The vorticity at which a superconducting ring nucleates in a non-uniform field

The linearized Ginzburg–Landau operator H = (−i∇ − A)² + 4r² acts on the continuum ring 2/3 < r < 1, with ∂ψ/∂r = 0 at r = 2/3 and ∂ψ/∂r = 0 at r = 1. The field is B = 12r², in the hole too, plus a line of 2/3 flux quanta at the centre, so A_φ = (2/3)/r + 3r³. Which angular factor e^(imφ) has the lowest level E, and what is E?

Bounds are rounded outwards (lower ones down, upper ones up). Gaps come from the printed numbers.

The enclosed flux is Φ = 2/3 + 3r⁴ quanta, and sector m has the potential (m − Φ)²/r² + 4r². Since 34/27 ≤ Φ ≤ 11/3, any m < 1 or m > 4 has a higher potential everywhere than the nearer of those two, and can't be lowest. Put r = 2/3 + (1/3)x and call the radial function f(x). For f > 0 obeying the boundary conditions, a sector's lowest level lies within the range of Hf/f (Barta). When its numerator and denominator are expanded in x^j(1 − x)^(n − j), with n the larger degree, Hf/f is a weighted mean of the ratios of their coefficients. Numerical solutions suggest separating the sectors at 4.2.

m = 2: Hf = [−(2916 + 2916x + 729x²)f″ − (1458 + 729x)f′ + (976 − 128x + 928x² + 1504x³ + 1084x⁴ + 448x⁵ + 112x⁶ + 16x⁷ + x⁸)f]/(324 + 324x + 81x²), with f′(1) = 0 and f′(0) = 0.
  f = 36 − 4x³ + 3x⁴, f′ = −12x² + 12x³,
  Hf/f = (35136 + 65376x + 15912x² − 45988x³ + 7472x⁴ + 12032x⁵ + 800x⁶ + 752x⁷ + 1496x⁸ + 896x⁹ + 272x¹⁰ + 44x¹¹ + 3x¹²)/(11664 + 11664x + 2916x² − 1296x³ − 324x⁴ + 648x⁵ + 243x⁶).
The ratios are 35136/11664 ≈ 3.01, 487008/151632 ≈ 3.21, 3054024/901044 ≈ 3.39, 11438732/3235464 ≈ 3.54, 28488980/7817472 ≈ 3.64, 49727472/13388328 ≈ 3.71, 62442144/16665507 ≈ 3.75, 56923416/15195114 ≈ 3.75, 37474848/10075509 ≈ 3.72, 17433360/4741092 ≈ 3.68, 5468472/1504089 ≈ 3.64, 1047816/289170 ≈ 3.62, 94203/25515 ≈ 3.69, all below 4.2.

m = 1: Hf = [−(2916 + 2916x + 729x²)f″ − (1458 + 729x)f′ + (625 + 1600x + 2224x² + 1936x³ + 1138x⁴ + 448x⁵ + 112x⁶ + 16x⁷ + x⁸)f]/(324 + 324x + 81x²).
  f = 10 − 3x² + 2x³, f′ = −6x + 6x²,
  Hf/f = (23746 + 7252x − 14627x² + 2688x³ + 7908x⁴ + 3120x⁵ + 1578x⁶ + 1092x⁷ + 570x⁸ + 176x⁹ + 29x¹⁰ + 2x¹¹)/(3240 + 3240x − 162x² − 324x³ + 405x⁴ + 162x⁵).
The ratios are 23746/3240 ≈ 7.33, 268458/38880 ≈ 6.90, 1363923/210438 ≈ 6.48, 4115475/678618 ≈ 6.06, 8209260/1449981 ≈ 5.66, 11398644/2157597 ≈ 5.28, 11292048/2284281 ≈ 4.94, 8036820/1723113 ≈ 4.66, 4070088/909063 ≈ 4.48, 1418148/320031 ≈ 4.43, 312012/67797 ≈ 4.60, 33534/6561 ≈ 5.11, all above 4.2.

m = 3: Hf = [−(2916 + 2916x + 729x²)f″ − (1458 + 729x)f′ + (2785 − 1856x − 368x² + 1072x³ + 1030x⁴ + 448x⁵ + 112x⁶ + 16x⁷ + x⁸)f]/(324 + 324x + 81x²).
  f = 21 + 5x² − 6x³ + 2x⁴, f′ = 10x − 18x² + 8x³,
  Hf/f = (29325 + 22260x + 52853x² − 45760x³ + 13168x⁴ + 13264x⁵ + 334x⁶ − 1460x⁷ − 47x⁸ + 304x⁹ + 133x¹⁰ + 26x¹¹ + 2x¹²)/(6804 + 6804x + 3321x² − 324x³ − 891x⁴ + 162x⁵ + 162x⁶).
The ratios are 29325/6804 ≈ 4.31, 374160/88452 ≈ 4.23, 2233163/527229 ≈ 4.24, 8158570/1903986 ≈ 4.28, 20168488/4636278 ≈ 4.35, 35384808/8013978 ≈ 4.42, 45097596/10076886 ≈ 4.48, 42079212/9282762 ≈ 4.53, 28578708/6215616 ≈ 4.60, 13816764/2949858 ≈ 4.68, 4529196/941949 ≈ 4.81, 907362/181764 ≈ 4.99, 84402/16038 ≈ 5.26, all above 4.2.

m = 4: Hf = [−(2916 + 2916x + 729x²)f″ − (1458 + 729x)f′ + (6052 − 3584x − 1664x² + 640x³ + 976x⁴ + 448x⁵ + 112x⁶ + 16x⁷ + x⁸)f]/(324 + 324x + 81x²).
  f = 4 + 3x² − 2x³, f′ = 6x − 6x²,
  Hf/f = (6712 − 5588x + 46492x² − 7174x³ + 6080x⁴ + 7040x⁵ + 2096x⁶ − 544x⁷ − 556x⁸ − 176x⁹ − 29x¹⁰ − 2x¹¹)/(1296 + 1296x + 1296x² + 324x³ − 405x⁴ − 162x⁵).
The ratios are 6712/1296 ≈ 5.179, 68244/15552 ≈ 4.388, 359772/85536 ≈ 4.206, 1267274/284148 ≈ 4.460, 3166800/632043 ≈ 5.010, 5681520/985851 ≈ 5.763, 7321032/1097307 ≈ 6.672, 6725628/869211 ≈ 7.738, 4312332/478953 ≈ 9.004, 1839672/174393 ≈ 10.549, 470043/37665 ≈ 12.480, 54351/3645 ≈ 14.911, all above 4.2.

So the ground state has m = 2. Polynomials fitted to flatten Hf/f about the numerical energies, checked exactly, for it and for m = 3, which lies about 1.01 higher:
degree | E ≥ | E ≤ | m = 3 level ≥ | ≤ | E's gap/splitting | seconds
3 | 2.9 | 5.0 | 3.6 | 6.6 | 2.1 | 0.01
4 | 3.51 | 3.67 | 4.569 | 4.635 | 0.16 | 0.02
6 | 3.5840 | 3.5870 | 4.5955 | 4.6050 | 0.0030 | 0.02
8 | 3.585395 | 3.585490 | 4.60012 | 4.60025 | 9.4e-5 | 0.03
11 | 3.58544206 | 3.58544223 | 4.60018511 | 4.60018565 | 1.7e-7 | 0.05

The candidate sectors' lowest levels are about 5.426 (m = 1), 3.5854 (m = 2), 4.6002 (m = 3) and 8.374 (m = 4). The commutator bound H ≥ B + 4r² would claim 64/9, which is false here: it omits a boundary term.

The lowest sector as B is scaled, with the flux line fixed:
factor | m | lower | upper
0.3 | 1 | 2.9624 | 2.9625
0.55 | 1 | 3.4202 | 3.4203
0.85 | 2 | 3.3802 | 3.3803
1 | 2 | 3.5854 | 3.5855
1.1 | 2 | 3.8153 | 3.8154
So E is lower at factor 0.85 than at 0.55, although the field is stronger.